Is there a gap in a qutrit chain with the move 02 ↔ 11?

Each site of an infinite chain has the states |0⟩, |1⟩, |2⟩, and H = Σhᵢ, where hᵢ acts on 2 consecutive sites as P₁ + 2P₂, with orthogonal projectors on
P₁: 2|02⟩ + |11⟩
P₂: the span of |10⟩, |21⟩
Bound Δ, the infimum of the positive spectrum over all finite defects and domain walls between zero-energy states.

All bounds are rounded outwards (lower ones down, upper ones up). The percentage width comes from the printed bounds.

The moves conserve the count N(1) + 2N(2). Up to period 3, the repeating patterns on which no term acts are 0, 2 and 012.

Upper bounds. H maps a finite defect in such patterns only to other shapes and positions of it, and any positive level among these is at least Δ. A search of thousands of defects for low levels gave these examples:
- …000 222… and …000 11 222… form a closed class, which stays in place. On it 5H = [[4,2], [2,1]]. Here there is 1 zero mode, and the next level is 1.
- …000 2 000… and …000 11 000… form a closed class, which stays in place. On it 5H = [[4,2], [2,11]]. Here the lowest level is (15 − √65)/10 ≤ 0.6938.
- …000 10 222…, …000 111 222… and …000 21 222… form a closed class, which stays in place. On it 5H = [[14,2,0], [2,2,2], [0,2,14]]. Here the lowest level is (8 − 2√11)/5 ≤ 0.273351.

On 3 sites, h₁+h₂ splits the strings on which it acts into connected classes:
002 011 (and 1 more with this spectrum): [[4,2], [2,1]]/5, eigenvalues 0, 1
010 (and 5 more with this spectrum): 2
020 110 (and 1 more with this spectrum): [[4,2], [2,11]]/5, characteristic polynomial 5x² − 15x + 8, eigenvalues (15 − √65)/10, (15 + √65)/10
021 102 111: [[14,0,2], [0,14,2], [2,2,2]]/5, characteristic polynomial (5x − 14)(5x² − 16x + 4), eigenvalues (8 − 2√11)/5, 14/5, (8 + 2√11)/5
210: 4

Lower bounds. Let εₘ be the least nonzero level of m consecutive terms with open ends. Terms more than 1 apart commute, so their products are ≥ 0, and ‖h‖ ≤ 2. Squaring the block and adding its translates, as Knabe did, then gives Δ ≥ (mεₘ − 2)/(m − 1), which no length below makes positive. Gosset and Mozgunov's weights j(m + 1 − j) on the terms give (ε₇ − 1/6) at m = 7. More flexibly, a semidefinite program makes Σᵢⱼhᵢhⱼ/(m − |i − j|) − γΣhᵢ/m + Y⊗1 − 1⊗Y ≥ 0 on the block, where Y acts on the excited states of m − 1 terms, within each class of strings that they connect. Over all translates Y cancels and only distant products are missing, so H² ≥ γH and Δ ≥ γ.
m | largest matrix | εₘ ≥ | in the class of | Gosset–Mozgunov | unknowns in Y | γ | seconds
2 | 3 | 0.2733 | 021 | none | 3 | fails (≈ −0.38) | 0.01
3 | 5 | 0.2733 | 0021 | none | 21 | 0.273350 | 0.09
4 | 8 | 0.2733 | 00021 | none | – | not run | 0.03
5 | 13 | 0.2733 | 000021 | none | – | not run | 0.09
6 | 21 | 0.2733 | 0000021 | 0.0612 | – | not run | 0.2
7 | 34 | 0.2733 | 00000021 | 0.106 | – | not run | 0.6

What mattered at m = 3. Each version of that inequality is limited by a worst block state (uncertified), whose products at distance 0, 1, … add up to about the best γ, in units of its energy. With Y = 0 it has 25, 50, 25% of its energy on successive terms (averaged over degenerate states), whereas Y forces equal shares.
version | % of its energy in the leading parts of h | products by distance | γ
Y = 0 | P₁: 59, P₂: 41 | 1.409, −1.689, ≈0 | none
no products beyond distance 1 | P₁: 59, P₂: 41 | 1.411, −1.790 | none
full | P₁: 65, P₂: 35 | 1.349, −1.076, ≈0 | 0.273350

So 0.273350 ≤ Δ ≤ 0.273351, a width of under 0.001% of the upper bound.